A Delsarte–Yudin test of the 2-element subsets of 5 objects as a ground state of 1/(r² + 1) on S³

N = 10 classical particles lie on the unit sphere in ℝ⁴, and r is the chord between two. The energy E sums 1/(r² + 1) over all 45 pairs, and E₀ is its minimum. The candidate is the vectors in ℝ⁵ with 2 entries 3 and 3 entries −2, normalized, in the hyperplane of zero sum.

Bounds are rounded outwards (lower ones down, upper ones up). Unlike other decimals, differences from a bound (also as percentages) use its printed value, and shares of the slack are rounded so that they add up.

Each has squared length 30. Moving j of the positive entries, in C(2, j) C(3, j) ways, lowers the dot product by 25j, so the inner product of the unit vectors is 1 − (5/6)j.

With t = x·y = 1 − r²/2, a pair has f(t) = 1/(3 − 2t). The zonal polynomials of S³ are P₁ = t, P₂ = (4t² − 1)/3, P₃ = 2t³ − t, P₄ = (16t⁴ − 12t² + 1)/5, … Decimals are calculated from unrounded values, and then rounded.
t | partners n | f | P₂ | P₃ | P₄
−2/3 | 3 | 3/13 | 7/27 | 2/27 | −19/81
1/6 | 6 | 3/8 | −8/27 | −17/108 | 11/81
So E/N = ½ Σ n f = 153/104. The candidate's structure factors S_k = 1 + Σ n P_k are S₁ = 0, S₂ = 0, S₃ = 5/18, S₄ = 10/9, so it's a 2-design. Any configuration's S_k are sums of squares, and for h = Σ c_k P_k,
2E/N = 10c₀ − h(1) + Σ n (f − h) + Σ_(k≥1) c_k S_k.
A bound needs h ≤ f and c₁, c₂, … ≥ 0.

Interpolating f at its own −2/3, −2/3, 1/6, 1/6 gives Newton coefficients 3/13, 18/169, 27/338, 81/1352, and h = 4005/10816 + (693/2704) P₁ + (1215/10816) P₂ + (81/2704) P₃. It proves E₀/N ≥ 1.46699, and misses the candidate by (c₃S₃)/2 ≈ 0.00416.

In an ideal 3-design, the 9 partners would have Σt = −1, Σt² = 3/2, Σt³ = −1. Gauss quadrature puts them at the roots of 10t² + 6t − 1, that is at −0.7359, 0.1359, with weights 2.55, 6.45. Let h touch f nearby. The divided differences of f at −3/4, −3/4, 1/7, 1/7 are
order 0: 2/9, 2/9, 7/19, 7/19
order 1: 8/81, 28/171, 98/361
order 2: 112/1539, 392/3249
order 3: 1568/29241
Newton's products expand as
t + 3/4 = 3/4 + P₁
(t + 3/4)² = 13/16 + (3/2) P₁ + (3/4) P₂
(t + 3/4)²(t − 1/7) = 29/112 + (95/112) P₁ + (57/56) P₂ + (1/2) P₃
So h = 10799/29241 + (130/513) P₁ + (56/513) P₂ + (784/29241) P₃. The slack f − h = (1568/29241)(t + 3/4)²(t − 1/7)²/(3/2 − t) is nonnegative on [−1, 1). Hence E₀/N ≥ (10c₀ − h(1))/2 = (10 × 10799/29241 − 2465/3249)/2, and
1.46720 ≤ E₀/N ≤ 1.47116.

These bounds differ by 0.00396, which is 1.6% of the 0.248 saved over random positions. Of the slack, 4.3% comes from t = −2/3, 1.4% from t = 1/6 and 94.3% from S₃. The candidate is not a ground state: numerical descent reaches a verified E/N ≤ 1.46970, which is below the candidate's E/N by 0.00145, or 37% of the gap. So 1.46720 ≤ E₀/N ≤ 1.46970.

Lower degrees give 1.396 (degree 1, contacts at −0.111) and 1.456 (degree 2, contacts at −1, 0.063).